Adding strictly correlated electrons to 6 sites of a square lattice

A finite lattice model has any number of electrons, at most one per site. The sites are A (0,0), B (1,0), C (0,1), D (1,1), E (2,1), F (0,2):

  A B
  C D E
  F

The Coulomb pair energy 120/r is rounded to w = 120, 85, 60, 54 at squared distances r² = 1, 2, 4, 5. For 0 ≤ x ≤ 1 the mean occupations are ρ = A x, B 0.5, C x, D 0.7, E 0.9, F x. A plan is a mixture of configurations (lists of occupied sites) with these means, and V(x) is the least mean repulsion of any plan.

The pair energies are
    B   C   D   E   F
A 120 120  85  54  60
B      85 120  85  54
C         120  60 120
D             120  85
E                  54

Lower bounds. For a potential u on the sites, let c be the least of repulsion minus summed u over the 64 configurations. Averaging over a plan gives V(x) ≥ c + Σ u_i ρ_i(x), a line of slope u_A + u_C + u_F. Each u below is optimal at the stated x, and a configuration that attains c is in brackets.
1. At x = 0, u = (139, 205, 145, 240, 205, 108) has c = 259 − 584 = −325 (ADE) and Σuρ = 455 + 392x, so V ≥ 130 + 392x.
2. At x = 1, u = (439, 464, 505, 530, 373, 373) has c = 1342 − 2684 = −1342 (ABCDEF) and Σuρ = 938.7 + 1317x, so V ≥ −403.3 + 1317x.
3. Lines 1 and 2 cross at x ≈ 0.58, where u = (294, 325, 329, 360, 265, 228) has c = 524 − 1213 = −689 (ABCE) and Σuρ = 653 + 851x, so V ≥ −36 + 851x.
4. Lines 1 and 3 cross at x ≈ 0.36, where u = (199, 259, 240, 329, 259, 199) has c = 458 − 986 = −528 (ADEF) and Σuρ = 592.9 + 638x, so V ≥ 64.9 + 638x.
5. Lines 2 and 3 cross at x ≈ 0.79, where u = (354, 379, 420, 445, 319, 319) has c = 812 − 1791 = −979 (ABCEF) and Σuρ = 788.1 + 1093x, so V ≥ −190.9 + 1093x.
6. Lines 1 and 4 cross at x ≈ 0.26, where u = (139, 205, 176, 271, 205, 139) has c = 259 − 615 = −356 (ADE) and Σuρ = 476.7 + 454x, so V ≥ 120.7 + 454x.
7. Lines 3 and 4 cross at x ≈ 0.47, where u = (230, 290, 271, 360, 265, 199) has c = 458 − 1054 = −596 (ADEF) and Σuρ = 635.5 + 700x, so V ≥ 39.5 + 700x.
8. Lines 3 and 5 cross at x ≈ 0.64, where u = (348, 379, 383, 414, 313, 282) has c = 524 − 1423 = −899 (ABCE) and Σuρ = 761 + 1013x, so V ≥ −138 + 1013x.
9. Lines 2 and 5 cross at x ≈ 0.95, where u = (385, 410, 451, 476, 319, 319) has c = 969 − 2041 = −1072 (ABCDE) and Σuρ = 825.3 + 1155x, so V ≥ −246.7 + 1155x.
10. Lines 4 and 6 cross at x ≈ 0.30, where u = (193, 259, 234, 329, 259, 193) has c = 259 − 781 = −522 (ADE) and Σuρ = 592.9 + 620x, so V ≥ 70.9 + 620x.
11. Lines 4 and 7 cross at x ≈ 0.41, where u = (224, 284, 265, 354, 259, 199) has c = 458 − 1036 = −578 (ADEF) and Σuρ = 622.9 + 688x, so V ≥ 44.9 + 688x.
12. Lines 3 and 8 cross at x ≈ 0.63, where u = (300, 331, 335, 366, 265, 234) has c = 524 − 1231 = −707 (ABCE) and Σuρ = 660.2 + 869x, so V ≥ −46.8 + 869x.
13. Lines 5 and 8 cross at x ≈ 0.66, where u = (348, 379, 408, 439, 313, 307) has c = 837 − 1786 = −949 (ABDEF) and Σuρ = 778.5 + 1063x, so V ≥ −170.5 + 1063x.
14. Lines 5 and 13 cross at x = 0.68, where u = (354, 379, 414, 439, 313, 313) has c = 812 − 1773 = −961 (ABCEF) and Σuρ = 778.5 + 1081x, so V ≥ −182.5 + 1081x.

Upper bounds. At both ends, and wherever the highest line changes, a plan attains it:
x = 0: 0.5 DE + 0.3 BE + 0.1 BD + 0.1 BDE costs 0.5·120 + 0.3·85 + 0.1·120 + 0.1·325 = 130.
Lines 1 and 6, x = 9.3/62 = 0.15: 0.35 DE + 0.15 ADE + 0.15 BCE + 0.15 BEF + 0.1 BD + 0.1 BDE costs 0.35·120 + 0.15·259 + 0.15·230 + 0.15·193 + 0.1·120 + 0.1·325 = 188.8.
Lines 6 and 10, x = 49.8/166 = 0.3: 0.3 ADE + 0.3 BCE + 0.2 DEF + 0.1 BDE + 0.1 BDF costs 0.3·259 + 0.3·230 + 0.2·259 + 0.1·325 + 0.1·259 = 256.9.
Lines 10 and 4, x = 6/18 = 1/3: 1/3 ADE + 0.3 BCE + 2/15 DEF + 0.1 BDEF + 0.1 BDF + 1/30 CDE costs (1/3)·259 + 0.3·230 + (2/15)·259 + 0.1·518 + 0.1·259 + (1/30)·300 = 8327/30.
Lines 4 and 11, x = 20/50 = 0.4: 0.3 BCE + 0.2 ADE + 0.2 ADEF + 0.1 BDEF + 0.1 BDF + 0.1 CDE costs 0.3·230 + 0.2·259 + 0.2·458 + 0.1·518 + 0.1·259 + 0.1·300 = 320.1.
Lines 11 and 7, x = 5.4/12 = 0.45: 0.35 ADEF + 0.3 BCE + 0.1 ADE + 0.1 BCD + 0.1 BDEF + 0.05 CDE costs 0.35·458 + 0.3·230 + 0.1·259 + 0.1·325 + 0.1·518 + 0.05·300 = 354.5.
Lines 7 and 3, x = 75.5/151 = 0.5: 0.5 ADEF + 0.3 BCE + 0.1 BCD + 0.1 BCDE costs 0.5·458 + 0.3·230 + 0.1·325 + 0.1·590 = 389.5.
Lines 3 and 12, x = 10.8/18 = 0.6: 0.4 ADEF + 0.2 BCEF + 0.1 ABCE + 0.1 ACDE + 0.1 BCD + 0.1 BCDE costs 0.4·458 + 0.2·458 + 0.1·524 + 0.1·559 + 0.1·325 + 0.1·590 = 474.6.
Lines 12 and 8, x = 91.2/144 = 19/30: 4/15 ADEF + 4/15 BCEF + 7/30 ACDE + 0.1 ABDF + 0.1 BCDE + 1/30 ABCE costs (4/15)·458 + (4/15)·458 + (7/30)·559 + 0.1·524 + 0.1·590 + (1/30)·524 = 15107/30.
Lines 8 and 13, x = 32.5/50 = 0.65: 0.3 ACDE + 0.3 BCEF + 0.2 ADEF + 0.1 ABDF + 0.05 ABDEF + 0.05 BCDE costs 0.3·559 + 0.3·458 + 0.2·458 + 0.1·524 + 0.05·837 + 0.05·590 = 520.45.
Lines 13 and 14, x = 12/18 = 2/3: 1/3 ACDE + 0.3 BCEF + 1/6 ADEF + 0.1 ABDEF + 1/15 ABDF + 1/30 BCDF costs (1/3)·559 + 0.3·458 + (1/6)·458 + 0.1·837 + (1/15)·524 + (1/30)·584 = 3229/6.
Lines 14 and 5, x = 8.4/12 = 0.7: 0.3 ACDE + 0.2 ADEF + 0.2 BCEF + 0.1 ABCEF + 0.1 ABDEF + 0.1 BCDF costs 0.3·559 + 0.2·458 + 0.2·458 + 0.1·812 + 0.1·837 + 0.1·584 = 574.2.
Lines 5 and 9, x = 55.8/62 = 0.9: 0.4 ACDEF + 0.3 ABCEF + 0.1 ABDEF + 0.1 ACDE + 0.1 BCDF costs 0.4·878 + 0.3·812 + 0.1·837 + 0.1·559 + 0.1·584 = 792.8.
Lines 9 and 2, x = 156.6/162 = 29/30: 0.5 ACDEF + 0.3 ABCEF + 0.1 ABCDF + 1/30 ABCDE + 1/30 ABDEF + 1/30 BCDEF costs 0.5·878 + 0.3·812 + 0.1·969 + (1/30)·969 + (1/30)·837 + (1/30)·903 = 869.8.
x = 1: 0.5 ACDEF + 0.3 ABCEF + 0.1 ABCDEF + 0.1 ABCDF costs 0.5·878 + 0.3·812 + 0.1·1342 + 0.1·969 = 913.7.
Mixing neighbouring plans attains it in between, so V is exact throughout. Its greatest sag below its end-to-end chord is 132.35, and relative to that the largest gap was 75% with 2 lines, 27% with 3 or 4, 5.4% with 5, 3.0% with 6, 2.3% with 7 or 8, 0.43% with 9 to 12 and 0.18% with 13.

At a kink two potentials are optimal, so their difference stops a combination of counts n from fluctuating:
x | slope | in every optimal plan
0.15 | 392 → 454 | n(CDF) = 1
0.3 | 454 → 620 | 29n(CD) + 27n(ABEF) = 83
1/3 | 620 → 638 | n(ACF) = 1
0.4 | 638 → 688 | n(ABCD) = 2
0.45 | 688 → 700 | n(ABCDE) = 3
0.5 | 700 → 851 | 64n(A) + 58n(C) + 35n(B) + 29n(F) = 93, and also n(AB) = 1
0.6 | 851 → 869 | n(ABCDF) = 3
19/30 | 869 → 1013 | n(ABCDEF) = 4
0.65 | 1013 → 1063 | n(CDF) = 2
2/3 | 1063 → 1081 | n(ACF) = 2
0.7 | 1081 → 1093 | n(CDEF) = 3
0.9 | 1093 → 1155 | n(ABCD) = 3
29/30 | 1155 → 1317 | n(ABCDEF) = 5
For any bias b between 454 and 620, V(x) − bx is least at x = 0.3. Of the slope's overall rise of 925, the kinks where the total number is sharp carry 166 at x = 0.3 (three electrons), 144 at x = 19/30 (four electrons) and 162 at x = 29/30 (five electrons).